Two atoms in a one-dimensional trap with a point barrier

Atoms A and B of masses 1 and 4 move on a continuous line, each in a harmonic trap with ħ = ω = 1, at whose centre sits a fixed point barrier C. Pairs repel by gδ(x − x′), with g(AB) = 1, g(AC) = 0.5 and g(BC) = 2. E is the second level of even parity.

Bounds are rounded outwards (lower ones down, upper ones up). Gaps come from the printed numbers.

In mass-scaled coordinates this is a plane oscillator, where a pair of reduced mass μ makes a δ line of strength γ = g√μ: 1√(4/5) = 0.89443 for AB, 0.5√1 = 0.50000 for AC and 2√4 = 4.0000 for BC. Each ordering fills a wedge of angle φ, with cos²φ = (4/5) × 1/1² = 4/5 (26.565°) for BAC, cos²φ = (4/5) × 4/4² = 1/5 (63.435°) for ABC and φ = 90° for ACB. Free levels are 1, 3, 3, 3, 5, 5, 5, 5, …, and hard cores on all three pairs give 1 + 180°/63.435° in ABC, so 3 ≤ E ≤ 3.838.

In the free states with (2, 0), (1, 1) and (0, 2) quanta along and across AB, √π V = 0.89443 × [[1, 0, 0], [0, 0, 0], [0, 0, 1/2]] + 0.50000 × [[33/50, 0.3960, 6/25], [0.3960, 12/25, −0.1131], [6/25, −0.1131, 9/25]] + 4.0000 × [[9/25, 0.1131, 6/25], [0.1131, 12/25, −0.3960], [6/25, −0.3960, 33/50]] ≈ [[2.664, 0.650, 1.080], [0.650, 2.160, −1.641], [1.080, −1.641, 3.267]], with eigenvalues 0.379, 3.109 and 4.603, so first order estimates 3 + 0.379/√π = 3.214.

Weinstein weakens each line by letting it act on only n Hermite modes. With G their free resolvent, each negative eigenvalue of 1/γ + G(ε) is a level lifted above ε. Take ε = 3.02 and the mode exp(−x²/2), which leaves 2.52 for the motion across. On one line G = Γ(−1.01)/2Γ(−0.51) = −14.0459. Between lines √π G = Σⱼ C(2j, j) 4⁻ʲ cos²ʲφ/(2j + 1 − ε):
AB and AC: −1/2.02 − (2/5)/0.02 + (6/25)/1.98 + (4/25)/3.98 + (14/125)/5.98 + …, so the whole series gives G = −11.4461
AB and BC: −1/2.02 − (1/10)/0.02 + (3/200)/1.98 + (1/400)/3.98 + (7/16000)/5.98 + …, so G = −3.0956
AC and BC: −1/2.02, so G = −0.2793.
On AB, AC and BC, 1/γ + G = [[1.1180 − 14.0459, −11.4461, −3.0956], [−11.4461, 2.0000 − 14.0459, −0.2793], [−3.0956, −0.2793, 0.2500 − 14.0459]], with eigenvalues −24.5, −13.5 and −0.737. Of four free levels under 3.02, one can stay, so E ≥ 3.02. At 3.07, [[−2.842, −3.377, −1.074], [−3.377, −1.960, −0.273], [−1.074, −0.273, −3.710]] lifts two of four, too few.

Rayleigh–Ritz with polynomials in each wedge's polar coordinates gives upper bounds. Gaps are relative to the shift from 3, about 0.209.
n | trial functions | lower | upper | gap | time
1 | 7 | 3.02 | 3.83 | 388% | 0.20 s
2 | 19 | 3.207 | 3.221 | 6.7% | 0.25 s
4 | 61 | 3.20925 | 3.20951 | 0.12% | 0.33 s
8 | 127 | 3.209430 | 3.209487 | 0.027% | 0.38 s
16 | 271 | 3.209469 | 3.209487 | 0.0086% | 0.81 s
32 | 433 | 3.2094808 | 3.2094861 | 0.0025% | 2.9 s
So 3.2094808 ≤ E ≤ 3.2094861. Eight modes give 3.000 without AB (whose trial ⟨V⟩ is 0.170), 3.205 without AC (whose trial ⟨V⟩ is 0.003) and 3.082 without BC (whose trial ⟨V⟩ is 0.026).

The same methods enclose the other low levels of this symmetry.
level | free | bounds (lower at n = 8) | all cores hard
lowest | 1 | [2.2471, 2.2482] | 1 + 180°/90.000° ≈ 3.000 in ACB
third | 3 | [3.946331, 3.946365] | 3 + 180°/90.000° ≈ 5.000 in ACB
fourth | 3 | [4.1315, 4.1341] | 1 + 360°/90.000° ≈ 5.000 in ACB
fifth | 5 | [5.158419, 5.158480] | 3 + 180°/63.435° ≈ 5.838 in ABC
sixth | 5 | [5.253498, 5.253578] | 1 + 360°/63.435° ≈ 6.675 in ABC

Scaling all couplings:
g(AB), g(AC), g(BC) | lower at n = 16 | upper
0.1, 0.05, 0.2 | 3.0213509 | 3.0213511
0.5, 0.25, 1 | 3.1062898 | 3.1062933
2, 1, 4 | 3.381660 | 3.381698
10, 5, 20 | 3.7218545 | 3.7218637